Ground state of 13 particles with the Coulomb repulsion 1/r on a prolate spheroid

13 identical classical particles lie on the spheroid ρ² + (z/2)² = 1 (ρ is the distance from the z axis). Each of the 78 pairs adds v = 1/r, with r the straight-line distance. Enclose the lowest energy E₀ over all configurations.

Bounds are rounded outwards (lower ones down, upper ones up). Gaps come from the printed bounds, and shares of the gap are rounded so that they add up.

The tangent in r² at r = 2.94 gives v ≥ 0.5102 − 0.019676r² (rounded outwards). All points lie in a ball of squared radius 4, so Σ_pairs r² ≤ 676, and E₀ ≥ 26.4. A regular 13-gon at ρ = 1 has the distances 0.479, 0.929, 1.326, 1.646, 1.87, 1.985. Unrounded, they give v = 2.089, 1.076, 0.7540, 0.6075, 0.5348, 0.5037, so E₀ ≤ 72.4.

The best of 600 numerical descents (point group C1), with its particles grouped by place on the meridian, and with distances and energies from the unrounded positions:
particles | ρ | z | azimuths φ (°) | nearest r | Σv within
1 | 0.064 | 1.996 | 116 | 0.945 | 0
3 | 0.71 to 0.79 | 1.23 to 1.41 | 0 134 241 | 0.94 to 1.06 | 2.340
2 | 0.98 to 0.99 | 0.34 to 0.43 | 56 303 | 1.28 to 1.36 | 0.611
1 | 1 | 0.035 | 215 | 1.353 | 0
1 | 0.993 | −0.23 | 131 | 1.353 | 0
1 | 0.937 | −0.701 | 3 | 1.214 | 0
1 | 0.817 | −1.153 | 279 | 1.12 | 0
2 | 0.71 to 0.73 | −1.41 to −1.37 | 76 183 | 0.98 to 0.99 | 0.866
1 | 0.113 | −1.987 | 329 | 0.984 | 0
Pairs between rows add 40.285. The total, verified and rounded up, gives E₀ ≤ 44.102.

Let K(x, x′) = Σ_m K_m(s, s′) cos m(φ − φ′), s being the place on the meridian. If each K_m is a positive semidefinite form in a few functions of s, then Σ_ij K, with i = j included, is a sum of squares. Subtracting it and sharing the one-body terms among the pairs gives E₀ ≥ 78 min [v − 2K(x, x′) + W(x) + W(x′)] with W = −K(x, x)/12. With functions adapted to the trial configuration above, a semidefinite program picks K at sampled positions, and the minimum is then bounded rigorously on small cells that cover all positions. Its dual, the relaxed optimum, is a pair distribution that no configuration need have. The table gives its (uncertified) particle count and mean z in zones cut midway between the rows above, omitting zones with under 0.01 and merging neighbours whose means nearly coincide. Gaps are relative to 13a|v′(a)| = 12.3, with a = 1.06 the median nearest distance.
functions for m = 0, 1, … | relaxed optimum | lower bound | gap | seconds
4 2 | 3.24 at 2, 0.03 at 1.16, 3.24 at 0.61, 0.01 at ≈0, 3.24 at −0.59, 0.01 at −1.23, 0.01 at −1.54, 3.22 at −2 | 38.80 | 43% | 4.1
6 3 2 | 2.06 at 1.91, 0.95 at 1.44, 3.45 at 0.59, 0.01 at ≈0, 0.87 at −0.42, 2.63 at −0.64, 0.02 at −1.22, 0.92 at −1.45, 2.09 at −1.91 | 42.78 | 11% | 4.9
8 6 4 3 | 1.35 at 2, 3.14 at 1.18, 1.65 at 0.35, 0.46 at 0.01, 1.65 at −0.26, 0.37 at −0.66, 2.21 at −1.14, 0.77 at −1.36, 1.4 at −1.99 | 43.891 | 1.7% | 6.0
11 8 7 6 4 2 | 1 at 1.99, 3.41 at 1.27, 1.11 at 0.36, 1.66 at 0.02, 1.3 at −0.28, 0.17 at −0.68, 1.72 at −1.16, 1.63 at −1.4, 1 at −1.99 | 44.038 | 0.52% | 5.9
13 12 11 9 8 6 5 3 1 | 1.03 at 1.98, 3.4 at 1.27, 0.95 at 0.32, 1.86 at 0.03, 1.2 at −0.23, 0.16 at −0.67, 3.37 at −1.27, 1.03 at −1.98 | 44.057 | 0.37% | 9.7

Of the best kernel's gap of 0.045 (with shares from unrounded values), 45% is the trial's Σ_ij K, led by m = 2 (16%), m = 1 (10%), m = 0 (5%) and m = 5 (5%). Passing from sampled positions to whole cells loses 20%, and the rest is pairs above the minimum.

The number n of particles with |z| < 2 cos(15π/32) ≈ 0.196 is 1 in the trial and 2.39 in the best kernel's relaxed optimum. Adding up the table's zones by their means would give 1.86, but the cut runs through a zone. Once n is fixed, pairs with two, one or no particles there can have separate minima. For n = 1 a new kernel gives 12 × 0.564839 + 66 × 0.564853 ≥ 44.058. One more kernel is made for n = 0 and one for n = 2 to 13 together (28 s in all), and each n takes the best bound from any kernel, the earlier ones included:
n | E, at least
0 to 2 | 44.058
3 to 4 | 44.059
5 to 6 | 44.060
7 to 8 | 44.061
9 | 44.062
10 to 11 | 44.063
12 to 13 | 44.064
No value of n is ruled out. In all, 44.058 ≤ E₀ ≤ 44.102, a gap of 0.36% against the tangent's 144%.